Weighted clusters for the spin-1/2 XXZ model on the bilayer square lattice, J = (1, 1), Δ = 2

Spins 1/2 sit on the infinite bilayer square lattice. Its 2D cell has two sites (A1, A2), and A1(1,0) is A1 shifted by (1,0) cells. Each cell's five bonds form two symmetry classes:
class 1, J₁ = 1: A1–A1(1,0), A1–A1(0,1), A2–A2(1,0), A2–A2(0,1) (in a layer, making separate nets)
class 2, J₂ = 1: A1–A2 (rungs, making dimers)
H = Σ J (SˣᵢSˣⱼ + SʸᵢSʸⱼ + Δ SᶻᵢSᶻⱼ) counts each bond once, with Δ = 2 and ħ = 1. Bound the ground-state energy per site, e.

Bounds are rounded outwards (lower ones down, upper ones up), and a tiny safety margin can shift even round values. Gaps and percentages come from the printed numbers.

Let t₁, t₂ be the means of ⟨SˣSˣ + SʸSʸ⟩ over each class and z₁, z₂ those of ⟨SᶻSᶻ⟩ over each class. Then e = 2t₁ + 0.5 t₂ + 4z₁ + z₂. One bond splits by its total Sᶻ, with levels −1, 0, 0.5. Term by term, e ≥ −(5/2) × 1 = −2.5000.

Any state bounds e from above. These repeat a unit along the given cell vectors, perhaps with commuting or disjoint gates on top, so that interval arithmetic can evaluate them on the infinite lattice.
optimized unit | repeated by | e ≤
four unentangled spins | (1,1) (1,−1) | −1.25 + 10⁻⁶
four spins with 10 commuting gates exp(−iθSᶻSᶻ), one a bond, in local axes | (1,1) (1,−1) | −1.3252
one 16-site cluster | (2,2) (2,−2) | −1.3047
one 16-site cluster joined by four 4-site gates | (2,2) (2,−2) | −1.3279

For Anderson's cluster bound, spread one cell's total couplings, 4 for t₁, 1 for t₂, 8 for z₁ and 2 for z₂, over the matching terms in a cluster, to make an operator W. Averaged over its symmetry copies, ⟨W⟩ = 2e in the ground state, so e ≥ λ/2 for its lowest eigenvalue λ. The weights can be tuned, and other terms added with weights that cancel over equivalent places, since neither changes that average. These are six of 43 clusters tried with tuned weights, each the best trade-off of bound and simplicity in its size range, except III, picked as a weaker contrast:
I, A1 with four of its five neighbours: A1, A1(−1,0), A1(0,1), A1(0,−1), A2
II, A1 with its five neighbours and one further site: A1, A1(−1,0), A1(1,0), A1(0,1), A1(0,−1), A2, A2(−1,0)
III, a class-1 square with four of its twelve neighbours: A1, A1(1,0), A1(1,1), A1(0,1), A2, A2(1,0), A2(0,1), A2(1,1)
IV, A1 with its five neighbours and three further sites: A1, A1(−1,0), A1(1,0), A1(0,1), A1(0,−1), A2, A2(−1,0), A1(−1,1), A1(−1,−1)
V, a class-2 bond with its eight neighbours: A1, A2, A1(1,0), A1(−1,0), A1(0,1), A1(0,−1), A2(1,0), A2(−1,0), A2(0,1), A2(0,−1)
VI, A1 with its five neighbours and eight further sites: A1, A2, A1(1,0), A1(−1,0), A1(0,1), A1(0,−1), A1(1,1), A1(1,−1), A1(−1,1), A1(−1,−1), A2(1,0), A2(−1,0), A2(0,1), A2(0,−1)

The table has certified lower bounds on e, with the number of free weights in brackets. The gap is from a row's best bound to the best trial state's energy, relative to that energy's magnitude, 1.3279.
cluster | sites | bonds by class | equal weights | tuned weights | added pair terms | added four-site terms | gap | seconds
I | 5 | 3+1 | −1.4431 | −1.4431 (2) | −1.4431 (4) | −1.4431 (7) | 8.7% | <0.1
II | 7 | 5+2 | −1.4508 | −1.3827 (8) | −1.3462 (18) | −1.3439 (84) | 1.2% | 0.4
III | 8 | 8+4 | −1.4766 | none free | none free | none free | 11% | 0.3
IV | 9 | 9+2 | −1.4342 | −1.3533 (12) | −1.3403 (32) | not run | 0.93% | 0.9
V | 10 | 8+5 | −1.4008 | −1.3408 (2) | none free | −1.3397 (3) | 0.89% | 1
VI | 14 | 16+5 | −1.3825 | −1.3357 (6) | −1.3321 (20) | not run | 0.32% | 8
On VI, tuned weights close 86% of the gap from −1.3825 and added pair terms 6.6%. The 7 sites of II beat the 8 of III by 0.1327.

Number the sites of V from 1 to 10. Each row's terms share its weight evenly.
for | terms | equal weight | mean in a ground state of that W | tuned weight
t₁ | 1–3, 1–4, 1–5, 1–6, 2–7, 2–8, 2–9, 2–10 | 4 | −0.124 | 4
t₂ | 1–2 | 0.2 | −0.035 | 0.5
t₂ | 3–7, 4–8, 5–9, 6–10 | 0.8 | −0.127 | 0.5
z₁ | 1–3, 1–4, 1–5, 1–6, 2–7, 2–8, 2–9, 2–10 | 8 | −0.218 | 8
z₂ | 1–2 | 0.4 | −0.190 | 4.8
z₂ | 3–7, 4–8, 5–9, 6–10 | 1.6 | −0.234 | −2.8
Equal weights let t₂ be −0.127 on 3–7 but −0.035 on the equivalent 1–2. Tuning gives these two terms the weights 0.13 and 0.50, and both means become −0.083 in a mixture of the tuned W's lowest states. For total Sᶻ = 0, 1, 2, 3, 4, W's lowest levels are −2.6816, −2.6367, −2.6249, −2.6550, −2.2056, and no other sector goes below the least of them. With these rounded weights, interval Cholesky factorization proves W ≥ −2.6817, so e ≥ −1.3409. The table's −1.3408 comes from a separate certificate, with the weights tuned to seven decimals.

The best lower bound is the table's entry for VI with added pair terms, whose certificate isn't printed. So −1.3321 ≤ e ≤ −1.3279, which is 0.0779 to 0.0821 below the unentangled state's −1.25. Quantum Monte Carlo on 968 sites at temperature 1/40 gives an uncertified −1.3286 ± 0.0002.
uncertified mean | optimum of cluster VI | best trial state | difference × coefficient in e
t₁ | −0.0695 | −0.0621 | 0.0148
t₂ | −0.0680 | −0.0628 | 0.0026
z₁ | −0.2319 | −0.2345 | −0.0104
z₂ | −0.2316 | −0.2346 | −0.0030
The last column adds up to 0.0040, which differs from cluster VI's gap of 0.0042 owing to rounding.

Retuning cluster V, without added terms, at other values of Δ gives these bounds, beside its uncertified means:
Δ | e ≥ | t₁ | t₂ | z₁ | z₂
0.5 | −0.7730 | −0.29 | −0.26 | −0.05 | −0.05
1 | −0.8751 | −0.23 | −0.23 | −0.12 | −0.12
1.5 | −1.0739 | −0.14 | −0.14 | −0.20 | −0.20
2.5 | −1.6312 | −0.06 | −0.06 | −0.24 | −0.24
3 | −1.9306 | −0.05 | −0.05 | −0.24 | −0.24
4 | −2.5406 | −0.03 | −0.03 | −0.25 | −0.25
Used as a trial state at another Δ, the original ground state has energy e + (2z₁ + 0.5 z₂)(Δ − 2), which can't be below that row's bound. Since e ≤ −1.3279, Δ = 3 gives 2z₁ + 0.5 z₂ ≥ (−1.9306 + 1.3279)/1 ≥ −0.603 and Δ = 1.5 gives 2z₁ + 0.5 z₂ ≤ (−1.0739 + 1.3279)/(−0.5) ≤ −0.508.